Proving Temple's hypothesis for ¹Σ⁺, ³Σ⁺ and ³Π in two electrons on charges 1, 1 and 1/2 (line, R = 1.5 bohr)

Two electrons move in the continuum around fixed point charges: X(1), X(2) and X(3) lie on a line in that order, with spacing R, where R = 1.5. In atomic units Ĥ = h₁ + h₂ + 1/r₁₂, with h = −∇²/2 − 1/r_X(1) − 1/r_X(2) − (1/2)/r_X(3). Energies omit the Coulomb energy among the centres, (1/2)/1.5 + 1/1.5 + (1/2)/3 ≈ 1.167. The point group is C∞v, of whose rotations about the z axis only multiples of 45° are used to sort the states. In each of the sectors ¹Σ⁺ (totally symmetric), ³Σ⁺ and ³Π (transforming like x), the levels are E₀ ≤ E₁ ≤ …, with each multiplet counted once. How much repulsion must a bound on E₁ keep for Temple's inequality to bound E₀?

Bounds are rounded outwards (lower ones and ρ down, upper ones up). Gaps and widths come from the printed numbers, and the gaps are rounded up.

For a normalized ψ of K symmetrized correlated Gaussians, λ = ⟨Ĥ⟩ is an upper bound and r = (Ĥ − λ)ψ is the residual. If λ < ρ ≤ E₁, then (Ĥ − E₀)(Ĥ − ρ) ≥ 0, which gives Temple's E₀ ≥ λ − ‖r‖²/(ρ − λ). Even with half its kinetic energy, h is certified to stay above −2.2. So with T the electrons' kinetic energy and any s > 0, Ĥ + c ≥ (T + s)/2 for c = 4.4 + s/2. Dividing the product by Ĥ + c discounts the residual's short wavelengths, and gives the weighted bound E₀ ≥ λ − μ(ρ + c)/(ρ − λ) for a certified μ ≥ 2⟨r|(T + s)⁻¹|r⟩. Both norms are rounded up far enough to cover the rounding of λ.

The states of h below −0.153 are counted by the eigenvalues above 1 of its Birman–Schwinger kernel. Expanding that in 1518 Sturmians, with a bound on the rest, shows that eigenvalue number 31 is at most 0.947, so there are only 30: 10×σ + 6×π + 3×δ + φ. Gaussian orbitals |i⟩ approximate those, and 5×σ + 3×π + δ more, marked °, allow for correlation. Bounds on their residuals prove h ≥ Σ eᵢ|i⟩⟨i| − 0.153(1 − P), where P projects on all 43. These are the main ones used below, with their radius about the centre of charge, their mean inverse distance from each kind of centre (which shows where they sit) and their e:

orbital | √⟨r²⟩ | ⟨1/r_X(1)⟩ | ⟨1/r_X(2)⟩ | ⟨1/r_X(3)⟩ | e
1σ | 1.37 | 0.89 | 1.09 | 0.54 | −1.4961
2σ | 2.10 | 0.77 | 0.66 | 0.64 | −0.9102
1π | 2.77 | 0.43 | 0.47 | 0.37 | −0.6236
3σ | 3.59 | 0.36 | 0.47 | 0.38 | −0.5498
4σ | 4.0 | 0.37 | 0.33 | 0.37 | −0.4017
5σ | 5.1 | 0.29 | 0.27 | 0.26 | −0.3614
2π | 4.5 | 0.28 | 0.28 | 0.28 | −0.3531
3π | 6.2 | 0.22 | 0.23 | 0.20 | −0.3001
6σ | 7.2 | 0.19 | 0.23 | 0.19 | −0.2730
4π | 7.4 | 0.16 | 0.16 | 0.16 | −0.1993
5π | 8.9 | 0.16 | 0.16 | 0.16 | −0.1970
6π | 11 | 0.13 | 0.14 | 0.12 | −0.1754
12σ° | 4.5 | 0.51 | 0.65 | 0.61 | −0.0240

Without repulsion a configuration has its bare energy, the sum of its e. A state with an electron outside P is only known to lie above −1.4961 − 0.153 = −1.6491, a ceiling on every bound from these orbitals. Bazley's projection restores part of the repulsion: by Cauchy–Schwarz, 1/r₁₂ is at least the operator that is (Q r₁₂ Q)⁻¹ on a set Q of configurations and 0 elsewhere, so that replacement lowers every level. A bound is set either by an eigenvalue of the matrix inside Q or by something left outside. Q starts from the lowest two configurations. Each later step adds the lowest one outside if that holds the bound down, and otherwise the one that gains most at that step. The first few give a certificate: with their bare energies D on a diagonal and a rounded matrix M ≥ Q r₁₂ Q, completing squares in D + M⁻¹ − x leaves as many negative ones as there are eigenvalues below x. That is done with the exact M⁻¹ and shown rounded, without terms under 0.0005, and rounding M and x can leave it a little below the table's row for the same configurations. The conclusions use each table's last row, and not these short certificates. Each table also shows how far below λ the two bounds on E₀ fall with that ρ, rounded up.

¹Σ⁺ has 15·16/2 (σ⊗σ) + 9·10/2 (π⊗π) + 4·5/2 (δ⊗δ) + 1·2/2 (φ⊗φ) = 176 configurations. With K = 256 (30 s), λ = −2.33103262, ‖r‖² = 0.0104, s = 1, c = 4.9 and μ = 1.23×10⁻⁶.

added to Q | its bare energy | ρ set by | ρ | ρ − λ | Temple gap | weighted gap
nothing |  | 1σ 2σ | −2.407 | −0.07596738 | no bound | no bound
(1σ)² | −1.4961 − 1.4961 = −2.9922 | 1σ 2σ | −2.407 | −0.07596738 | no bound | no bound
1σ 2σ | −1.4961 − 0.9102 = −2.4063 | 1σ 3σ | −2.046 | 0.28503262 | 0.0365 | 0.00001232
1σ 3σ | −1.4961 − 0.5498 = −2.0459 | 1σ 4σ | −1.898 | 0.43303262 | 0.0241 | 0.00000853
1σ 4σ | −1.4961 − 0.4017 = −1.8978 | Q's matrix | −1.890 | 0.44103262 | 0.0236 | 0.00000840
1σ 12σ° | −1.4961 − 0.0240 = −1.5201 | Q's matrix | −1.886 | 0.44503262 | 0.0234 | 0.00000834
2σ 4σ | −0.9102 − 0.4017 = −1.3119 | Q's matrix | −1.883 | 0.44803262 | 0.0233 | 0.00000829
all 176 |  | Q's matrix | −1.857 | 0.47403262 | 0.0220 | 0.00000790

In this order it takes two configurations to lift ρ above λ. For the first three, with x = −1.891:

rows of M | rows of M⁻¹, to four decimals | diagonal of D + M⁻¹ − x
1.739  −0.036  −0.500 | 0.5996  0.0038  0.0853 | −0.5016
−0.036  1.931  0.166 | 0.0038  0.5200  −0.0241 | 0.0047
−0.500  0.166  3.509 | 0.0853  −0.0241  0.2983 | 0.1434

The quadratic form is about −0.502(v₁ − 0.008v₂ − 0.170v₃)² + 0.158(v₃ − 0.148v₂)² + 0.0013v₂². Outside Q nothing is below 1σ 4σ at −1.8978, so E₁ ≥ −1.8978.

³Σ⁺ has 15·14/2 (σ⊗σ) + 9·8/2 (π⊗π) + 4·3/2 (δ⊗δ) = 147 configurations. With K = 256 (25 s), λ = −1.9952695, ‖r‖² = 0.00985, s = 1, c = 4.9 and μ = 2.34×10⁻⁶.

added to Q | its bare energy | ρ set by | ρ | ρ − λ | Temple gap | weighted gap
nothing |  | 1σ 3σ | −2.046 | −0.0507305 | no bound | no bound
1σ 2σ | −1.4961 − 0.9102 = −2.4063 | Q's matrix | −2.029 | −0.0337305 | no bound | no bound
1σ 3σ | −1.4961 − 0.5498 = −2.0459 | 1σ 4σ | −1.898 | 0.0972695 | 0.102 | 0.0000723
1σ 4σ | −1.4961 − 0.4017 = −1.8978 | 1σ 5σ | −1.858 | 0.1372695 | 0.0718 | 0.0000519
1σ 5σ | −1.4961 − 0.3614 = −1.8575 | 1σ 6σ | −1.770 | 0.2252695 | 0.0438 | 0.0000326
1σ 6σ | −1.4961 − 0.2730 = −1.7691 | Q's matrix | −1.769 | 0.2262695 | 0.0436 | 0.0000324
2σ 5σ | −0.9102 − 0.3614 = −1.2716 | Q's matrix | −1.768 | 0.2272695 | 0.0434 | 0.0000323
all 147 |  | Q's matrix | −1.759 | 0.2362695 | 0.0417 | 0.0000312

In this order it takes two configurations to lift ρ above λ. For the first three, with x = −1.77:

rows of M | rows of M⁻¹, to four decimals | diagonal of D + M⁻¹ − x
2.66  −0.12  −0.25 | 0.3789  0.0138  0.0244 | −0.2574
−0.12  3.62  −0.18 | 0.0138  0.2774  0.0134 | 0.0015
−0.25  −0.18  3.99 | 0.0244  0.0134  0.2528 | 0.1250

The quadratic form is about −0.257(v₁ − 0.053v₂ − 0.095v₃)² + 0.127(v₃ + 0.115v₂)² + 0.0005v₂². Outside Q nothing is below 1σ 5σ at −1.8575, so E₁ ≥ −1.8575.

³Π has 15·9 (σ⊗π) + 9·4 (π⊗δ) + 4·1 (δ⊗φ) = 175 configurations. With K = 256 (39 s), λ = −1.768602, ‖r‖² = 0.0111, s = 1, c = 4.9 and μ = 6.19×10⁻⁶. This ψ also reaches ³Φ, which Bazley's bound puts above −1.6491.

added to Q | its bare energy | ρ set by | ρ | ρ − λ | Temple gap | weighted gap
nothing |  | 1σ 2π | −1.850 | −0.081398 | no bound | no bound
1σ 1π | −1.4961 − 0.6236 = −2.1197 | 1σ 3π | −1.797 | −0.028398 | no bound | no bound
1σ 2π | −1.4961 − 0.3531 = −1.8492 | Q's matrix | −1.787 | −0.018398 | no bound | no bound
1σ 3π | −1.4961 − 0.3001 = −1.7962 | 1σ 4π | −1.696 | 0.072602 | 0.153 | 0.000274
1σ 4π | −1.4961 − 0.1993 = −1.6954 | 1σ 5π | −1.694 | 0.074602 | 0.149 | 0.000267
1σ 5π | −1.4961 − 0.1970 = −1.6931 | 1σ 6π | −1.672 | 0.096602 | 0.115 | 0.000207
1σ 6π | −1.4961 − 0.1754 = −1.6715 | ceiling | −1.650 | 0.118602 | 0.0936 | 0.000170

In this order it takes three configurations to lift ρ above λ. For the first three, with x = −1.621:

rows of M | rows of M⁻¹, to four decimals | diagonal of D + M⁻¹ − x
3.01  −0.08  −0.73 | 0.3425  0.0055  0.0417 | −0.1562
−0.08  4.36  0.08 | 0.0055  0.2295  −0.0024 | 0.0013
−0.73  0.08  5.98 | 0.0417  −0.0024  0.1724 | −0.0028

The quadratic form is about −0.156(v₁ − 0.035v₂ − 0.267v₃)² + 0.0083(v₃ − 0.111v₂)² + 0.0014v₂². Outside Q nothing is below 1σ 4π at −1.6954, so E₁ ≥ −1.6954.

Below, E₀ is enclosed by λ and the smallest gap. Separate Ritz calculations bound E₁ from above. The width of E₀'s enclosure is given relative to the ionization energy (the ion's ground energy, from a separate trial function, less this level's upper bound: −1.496 + 2.331 = 0.835 for ¹Σ⁺, −1.496 + 1.995 = 0.499 for ³Σ⁺, −1.496 + 1.768 = 0.272 for ³Π).

sector | leading configurations of E₀ → E₁ (uncertified) | E₀ | width | E₁ | E₁ − E₀
¹Σ⁺ | (1σ)² (92%) → 1σ 2σ (76%) | [−2.33104052, −2.33103262] | 0.00095% | [−1.857, −1.838] | [0.474, 0.494]
³Σ⁺ | 1σ 2σ (96%) → 1σ 3σ (86%) | [−1.9953007, −1.9952695] | 0.0063% | [−1.759, −1.756] | [0.236, 0.240]
³Π | 1σ 1π (87%) → not identified | [−1.768772, −1.768602] | 0.063% | [−1.65, −1.625] | [0.118, 0.144]

The second Ritz value of ψ's Gaussians, −1.618 in ³Π, is above E₁ and would be a false ρ. The lowest triplet is ³Σ⁺, as the same methods give ³Π ≥ −1.768772 and at least −1.6491 in every other sector.